Casimir bounds for Cu₆Ni as a 7-site fragment of the triangular lattice

Sites 1, 2, 3, 5, 6, 7 are Cu²⁺ (s = 1/2); site 4 is Ni²⁺ (s = 1). H = Σ J Sᵢ·Sⱼ over 10 bonds (model values, cm⁻¹):
J = 100 on 1–2, 3–5, 5–6, 5–7
J = 60 on 3–4, 4–5, 4–6
J = 40 on 2–4
J = −20 on 2–3, 6–7
Bound E₀, the lowest of its 192 energies, by splitting H into solvable pieces.

Bounds are rounded outwards (lower ones down, upper ones up). Gaps, the slack and its shares come from the printed numbers.

If H is a sum of pieces, E₀ is at least the sum of their lowest eigenvalues. S(A) sums the spins on the sites A, so S(A)² = Σ s(s+1) + 2Σ Sᵢ·Sⱼ. Two such spins of sizes a and b, coupled to c (written a ⊗ b → c), have S(A)·S(B) = [c(c+1) − a(a+1) − b(b+1)]/2.

Minimizing each bond, E₀ ≥ −4×100×(1/2)×(1/2 + 1) − 2×20×(1/2)×(1/2) − 40×(1/2)×(1 + 1) − 3×60×(1/2)×(1 + 1) = −530. That would need S₅·S(3,4,6,7) = −3×0.75 − 1 = −3.25, below its minimum −1.75.

A star is a site with some of its neighbours. A linear program shares the couplings among stars:
  40 S₄·S(2,3,5,6) ≥ −40×1×(2 + 1) = −120
  20 S₄·S(3,5,6) ≥ −20×1×(3/2 + 1) = −50
  100 S₅·S(3,6,7) ≥ −100×(1/2)×(3/2 + 1) = −125
  100 S₁·S₂ ≥ −100×(1/2)×(1/2 + 1) = −75
  −20 S₂·S₃ ≥ −20×(1/2)×(1/2) = −5
  −20 S₆·S₇ ≥ −20×(1/2)×(1/2) = −5
Pairs in several pieces get their full J: 40 + 20 = 60 on 3–4, 4–5, 4–6. So E₀ ≥ −120 − 50 − 125 − 75 − 5 − 5 = −380. Triangles such as S(2,3,4)² gain nothing. Bicliques such as S(2,5)·S(3,4) gain nothing.

S(A)², S(B)² and S(A)·S(B) commute, so mixed pieces are solvable too, bonded or not:
  30 S(3,4,5,6)² ≥ 30×(1/2)×(3/2) = 22.5
  40 S₅·S(3,6,7) ≥ −40×(1/2)×(3/2 + 1) = −50
  40 S₂·S(1,4) ≥ −40×(1/2)×(3/2 + 1) = −50
  60 S₁·S₂ ≥ −60×(1/2)×(1/2 + 1) = −45
  −20 S₂·S₃ ≥ −20×(1/2)×(1/2) = −5
  −60 S₃·S₆ ≥ −60×(1/2)×(1/2) = −15
  60 S₅·S₇ ≥ −60×(1/2)×(1/2 + 1) = −45
  −20 S₆·S₇ ≥ −20×(1/2)×(1/2) = −5
Pairs in several pieces get their full J: 60 + 40 = 100 on 1–2, 3–5, 5–6, 5–7; 60 − 60 = 0 on 3–6. Subtract the squares' s(s+1) terms, 90×0.75 + 30×2 = 127.5. So E₀ ≥ 22.5 − 50 − 50 − 45 − 5 − 15 − 45 − 5 − 127.5 = −320.

Any state's mean energy bounds E₀ from above. A collinear state with 2, 3, 6, 7 down frustrates 4–5 and gives −2×30 − 4×25 − 20 − 2×5 + 30 = −160. In a coupled state Sᵢ acts as gᵢS(A) (projection theorem), with g = 1 at first. Joining A to B adds the energy K times the product S(A)·S(B), where K = Σ J gᵢgⱼ over the bonds between them:
  Align S(3,6,7) to 3/2: g = 1/3, inner bonds −20×0.25 = −5.
  Align S(4,5) to 3/2: g = 1/3 for s = 1/2 and 2/3 for s = 1, inner bonds 60×0.5 = 30.
  S₁ with S₂, 1/2 ⊗ 1/2 → 0: product (0 − 0.75 − 0.75)/2 = −0.75, K = 100, energy −75.
  S(3,6,7) with S(4,5), 3/2 ⊗ 3/2 → 0: product (0 − 3.75 − 3.75)/2 = −3.75, K = 2×60×(1/3)×(2/3) + 3×100×(1/3)×(1/3) = 60, energy −225.
So E₀ ≤ −5 + 30 − 75 − 225 = −275, with S = 0.

method | certified E₀ | relative gap to −292.134
10 bonds | ≥ −530.00 | 81%
+ 35 stars | ≥ −380.00 | 30%
+ 4 triangles | ≥ −380.00 | 30%
+ 3 bicliques | ≥ −380.00 | 30%
8 pieces as above | ≥ −320.00 | 9.5%
SDP, ⟨O†O⟩ ≥ 0 for O linear in the spins (21 moments, <0.1 s) | ≥ −452.48 | 55%
SDP, O quadratic (141 moments, <0.1 s) | ≥ −292.151 | 0.0058%
collinear | ≤ −160.00 | 45%
coupled | ≤ −275.00 | 5.9%
diagonalization (blocks ≤ 19, <0.1 s) | −292.135 to −292.134 | 0

Uncertified ⟨Sᵢ·Sⱼ⟩ in the ground state (coupled state in brackets): −0.681 (−0.750) on 1–2, 0.148 (0.000) on 2–3, −0.388 (0.000) on 2–4, −0.916 (−0.833) on 3–4, −0.248 (−0.417) on 3–5, 0.377 (0.500) on 4–5, −0.908 (−0.833) on 4–6, −0.271 (−0.417) on 5–6, −0.628 (−0.417) on 5–7, 0.201 (0.250) on 6–7. The last split's slack, −292.134 + 320 = 27.866, divides among its pieces by how far their means in that state (from unrounded correlations) exceed their minima:
piece | mean | minimum | share
40 S₂·S(1,4) | −42.7 | −50 | 26%
60 S₅·S₇ | −37.7 | −45 | 26%
40 S₅·S(3,6,7) | −45.9 | −50 | 15%
60 S₁·S₂ | −40.9 | −45 | 15%
30 S(3,4,5,6)² | 24.5 | 22.5 | 7%
−20 S₂·S₃ | −3.0 | −5 | 7%
−20 S₆·S₇ | −4.03 | −5 | 3%
−60 S₃·S₆ | −14.98 | −15 | <0.5%
Rounding makes the shares total 99%.

Diagonalization finds S = 0 for the ground state. It puts other total spins, led by 1, above −266.55, so at least 25.584 cm⁻¹ higher.